The second electron miniband of a GaAs/AlGaAs superlattice with nine layers in 29.5 nm

At zero in-plane momentum, an electron's envelope u(z) has H = −(d/dz) p (d/dz) + V, with p = (38.1/m) meV nm² for a relative mass m. These model layers repeat without end:

layer | material | d (nm) | V (meV) | m
1 | Al0.3Ga0.7As | 1 | 250 | 0.092
2 | GaAs | 6 | 0 | 0.067
3 | Al0.1Ga0.9As | 3.5 | 85 | 0.075
4 | Al0.3Ga0.7As | 3 | 250 | 0.092
5 | GaAs | 5 | 0 | 0.067
6 | Al0.1Ga0.9As | 2 | 85 | 0.075
7 | Al0.3Ga0.7As | 2.5 | 250 | 0.092
8 | GaAs | 5 | 0 | 0.067
9 | Al0.1Ga0.9As | 1.5 | 85 | 0.075

Enclose miniband 2 for all Bloch vectors, in meV.

All bounds are rounded outwards (lower ones down, upper ones up). Widths, gaps and percentages come from the printed bounds.

A free (Neumann) cut lets u jump, so it can only lower the levels. A hard (Dirichlet) one forces u = 0, and can only raise them. Neither leaves any dependence on the Bloch vector. Cutting all nine interfaces leaves boxes with levels V + p(jπ/d)², from j = 0 if free and j = 1 if hard. Here p ≈ 414.13, 568.7, 508.0, 414.13, 568.7, 508.0, 414.13, 568.7, 508.0 and pπ²/d² ≈ 4087, 155.9, 409.3, 454.1, 224.5, 1253, 654.0, 224.5, 2228. Rounded outwards, the free levels start 0, 0, 0 and the hard ones 156, 225, 225.

Cutting through the middles of layers 1, 4 and 7 leaves three wells.

between layers | lowest free levels ≥ | lowest hard levels ≤
1 and 4 | 35.2, 142.4 | 62.4, 208.1
4 and 7 | 56.0 | 70.9, 268.2
7 and 1 | 49.7, 192.9 | 83.3

Sorted, these put miniband 2 in [49.7, 70.9] and miniband 3 above 56.0, which doesn't separate them.

Each level is certified by a count. A layer's solution with end values u and w gives ⟨H − E⟩ = a(u² + w²) − 2buw, where q = √(|E − V|/p), a = pq cot qd and b = pq/sin qd (hyperbolic if E < V). Adding these forms gives an exact Schur complement, a cyclic matrix in which neighbouring interfaces couple by −b (the last by +b if u is antiperiodic). So the levels below E number Σ ⌊qd/π⌋, over layers with E > V, plus that matrix's negative pivots (Wittrick–Williams).

By Floquet theory the bottom of miniband 2 is the second antiperiodic level. At E = 60.3, with p and q unrounded in the later columns:

layer | E − V | q | qd | a | b
1 | −189.7 | 0.6768 | 0.677 | 475.51 | 384.13
2 | 60.3 | 0.3256 | 1.954 | −74.61 | 199.64
3 | −24.7 | 0.2205 | 0.772 | 172.88 | 131.68
4 | −189.7 | 0.6768 | 2.030 | 290.12 | 74.88
5 | 60.3 | 0.3256 | 1.628 | −10.64 | 185.48
6 | −24.7 | 0.2205 | 0.441 | 270.26 | 245.95
7 | −189.7 | 0.6768 | 1.692 | 299.96 | 106.85
8 | 60.3 | 0.3256 | 1.628 | −10.64 | 185.48
9 | −24.7 | 0.2205 | 0.331 | 350.93 | 332.57

From the interface before layer 1, the diagonal is 826.44, 400.90, 98.27, 463.00, 279.48, 259.62, 570.22, 289.32, 340.29 and the corner entry 332.57. These rounded entries have pivots 826, 222, −81.0, 677, 271, 133, 115, 190, 4.8, of the same signs as the exact ones, so the count is 0 + 1 = 1 and the bottom is above 60.3.

The top of miniband 2 is the second periodic level. At E = 62.3:

layer | E − V | q | qd | a | b
1 | −187.7 | 0.6732 | 0.673 | 474.88 | 384.43
2 | 62.3 | 0.3310 | 1.986 | −82.96 | 205.70
3 | −22.7 | 0.2114 | 0.740 | 170.71 | 132.70
4 | −187.7 | 0.6732 | 2.020 | 288.80 | 75.32
5 | 62.3 | 0.3310 | 1.655 | −15.88 | 188.89
6 | −22.7 | 0.2114 | 0.423 | 268.96 | 246.59
7 | −187.7 | 0.6732 | 1.683 | 298.74 | 107.31
8 | 62.3 | 0.3310 | 1.655 | −15.88 | 188.89
9 | −22.7 | 0.2114 | 0.317 | 349.94 | 333.06

From the interface before layer 1, the diagonal is 824.82, 391.92, 87.75, 459.51, 272.92, 253.08, 567.70, 282.86, 334.06 and the corner entry −333.06. These rounded entries have pivots 825, 213, −111, 618, 264, 118, 51.5, 59.3, −33.3, of the same signs as the exact ones, so the count is 0 + 2 = 2 and the top is below 62.3.

Bisecting on the same count gives the levels for each choice of cut:

cut at | bottom ≥ | top ≤ | excess over the last row's width | time
every interface | 0 | 225 | 1.2×10⁴% | –
every barrier | 49.7 | 70.9 | 1040% | 0.5 s
middle of layer 1 only | 53.69 | 63.21 | 412% | 0.2 s on average
middle of layer 2 only | 44.4 | 67.0 | 1115% | –
middle of layer 3 only | 60.15 | 62.66 | 35% | –
middle of layer 4 only | 57.39 | 64.75 | 296% | –
middle of layer 5 only | 52.6 | 69.4 | 803% | –
middle of layer 6 only | 43.7 | 70.2 | 1325% | –
middle of layer 7 only | 60.08 | 65.38 | 185% | –
middle of layer 8 only | 60.03 | 62.94 | 56% | –
middle of layer 9 only | 44.1 | 62.5 | 889% | –
no cut | 60.36 | 62.22 | – | 0.2 s

The free cut in layer 1 loses about 6.7 at the bottom. Adding γu² just after it and subtracting γu² just before it changes nothing in the uncut crystal, but makes the bound 60.16 at γ = −540, 60.36 at γ = −1100 and 60.23 at γ = −2200 meV nm. These γ are chosen from the uncut crystal's edge state, as about half, once and twice its p(du/dz)/u ≈ −1082 there.

With no cut, the bottom is also at most 60.37 and the top at least 62.21, so the width lies in [1.84, 1.86]. Miniband 1 ends in [43.35, 43.36], so the gap below lies in [17.00, 17.02]. Miniband 3 starts in [70.63, 70.64], so the gap above lies in [8.41, 8.43].